A particle in a dodecomino

· A B C
D E F ·
G H I J
K L · ·

A to L are unit squares. Bound the lowest eigenvalue λ of the continuum −∇² in the lettered region, with ψ = 0 on its walls. Then bound the probabilities of some well-occupied squares.

Bounds, including those on probabilities, are rounded outwards (lower ones down, upper ones up). Gaps and the probabilities' ranges come from the printed bounds.

Enlarging the region lowers λ, so the enclosing 4×4 box gives λ ≥ π²(1/16 + 1/16) ≥ 1.233. Rounding it into a disc of the same area 12 also lowers it (Faber–Krahn), so λ ≥ 2.4048²π/12 ≥ 1.514. Along a wall-to-wall chord of length ℓ, the kinetic energy is at least π²/ℓ² per unit probability. Summed over the axis-parallel chords through a point, 1/ℓ² is 1/16 + 1/16 = 1/8 in H; 1/16 + 1/9 = 25/144 in A, E, G and I; 1/9 + 1/9 = 2/9 in B, D and F; 1/16 + 1/4 = 5/16 in L; 1/9 + 1/4 = 13/36 in K; 1/16 + 1 = 17/16 in J; and no less in C. So λ ≥ π²/8 ≥ 1.233.

The inscribed 2×3 rectangle ABEFHI gives λ ≤ 13π²/36 ≤ 3.565. A better trial state mixes the normalized ground states of four rectangles, each extended by zero: u₁ on ABEFHI (2×3, level 3.565), u₂ on DEFGHI (3×2, level 3.565), u₃ on DEGHKL (2×3, level 3.565) and u₄ on GHIJ (4×1, level 10.49). Where they overlap, (∫uᵢuⱼ, ∫∇uᵢ·∇uⱼ) is (0.656, 1.44) for u₁u₂ and u₂u₃; (0.193, −0.458) for u₁u₃; (0.303, 0.521) for u₁u₄; (0.534, 1.65) for u₂u₄; (0.429, 0.737) for u₃u₄. These are rounded to the safe side, and ψ = 10u₁ + 4u₂ + 10u₃ + u₄ has ∫ψ² ≥ 379.472 and ∫|∇ψ|² ≤ 957.69, so λ ≤ 2.524.

Hersch's method gives each shared edge its own number p, and adds p∫ψ² over that edge to the energy on one side and −p∫ψ² on the other, which changes nothing in total. Each square then separates into intervals with these Robin coefficients at their ends (∞ at walls), and λ is at least the lowest square's level. The table gives each interval's two coefficients and its ground state, with rounded constants and coordinates measured within the square, and adds up the exact levels, each rounded down.

square | x ends: ground state | y ends: ground state | level ≥
A | (∞, 0.34): sin(1.76x) | (−1.31, ∞): sinh(0.995(1−y)) | 3.102 − 0.990 = 2.112
B | (−0.34, 2.8): sin(0.899(1−x) + 0.31) | (−0.52, ∞): sin(1.14(1−y)) | 0.807 + 1.309 = 2.116
C | (−2.8, ∞): sinh(2.78(1−x)) | (∞, ∞): sin(πy) | −7.720 + 9.869 = 2.149
D | (∞, −1.03): sinh(0.301x) | (−0.12, ∞): sin(1.49(1−y)) | −0.091 + 2.221 = 2.130
E | (1.03, 0.36): cos(1.08x − 0.76) | (0.03, 1.31): cos(0.966y − 0.031) | 1.170 + 0.933 = 2.103
F | (−0.36, ∞): sin(1.30(1−x)) | (−0.02, 0.52): cos(0.646y + 0.031) | 1.692 + 0.417 = 2.109
G | (∞, −0.5): sin(1.17x) | (0.78, 0.12): cos(0.869y − 0.73) | 1.358 + 0.754 = 2.112
H | (0.5, 0.9): cos(1.11x − 0.42) | (1.36, −0.03): cos(0.936y − 0.97) | 1.225 + 0.876 = 2.101
I | (−0.9, 2.8): sinh(0.619(1−x) + 0.22) | (∞, 0.02): sin(1.58y) | −0.384 + 2.507 = 2.123
J | (−2.8, ∞): sinh(2.78(1−x)) | (∞, ∞): sin(πy) | −7.720 + 9.869 = 2.149
K | (∞, −0.45): sin(1.22x) | (∞, −0.78): sin(0.795y) | 1.479 + 0.631 = 2.110
L | (0.45, ∞): sin(1.81(1−x)) | (∞, −1.36): sinh(1.08y) | 3.290 − 1.161 = 2.129

Hence λ ≥ 2.101, set by H. Subdividing tightens this. Each row below uses the optimal p on its grid for the lower bound, and Rayleigh–Ritz with piecewise biquadratic functions for the upper one. Graded parts grow as 1:3:5:… from both ends.

parts per side | numbers p | functions | lower | upper | gap/upper | time
1 | 15 | 31 | 2.109 | 2.313 | 8.8% | 6 ms
2 equal | 78 | 157 | 2.182 | 2.290 | 4.7% | 10 ms
4 equal | 348 | 697 | 2.230 | 2.281 | 2.2% | 30 ms
8 equal | 1464 | 2929 | 2.255 | 2.278 | 1.0% | 0.1 s
8 graded | 1464 | 2929 | 2.263 | 2.276 | 0.57% | 0.1 s
16 graded | 6000 | 12001 | 2.2718 | 2.2752 | 0.15% | 0.5 s

The certificate's 2.101 closes 77% of the gap between Faber–Krahn's 1.514 and the upper bound 2.2752.

Add a potential ±v where the ground state has probability P. As a trial state it gives λ(±v) ≤ λ ± vP, so with λ ≤ 2.2752, Hersch's lower bounds on λ(+v) and λ(−v) confine P.

place | v | λ(+v) ≥ | λ(−v) ≥ | proved range of P | best trial state
E | 0.5 | 2.3995 | 2.1274 | 24.8% to 29.6% | 27.2%
H | 0.5 | 2.3962 | 2.1300 | 24.2% to 29.1% | 26.6%
F | 0.5 | 2.3250 | 2.2064 | 9.9% to 13.8% | 11.8%
G | 0.5 | 2.3174 | 2.2148 | 8.4% to 12.1% | 10.2%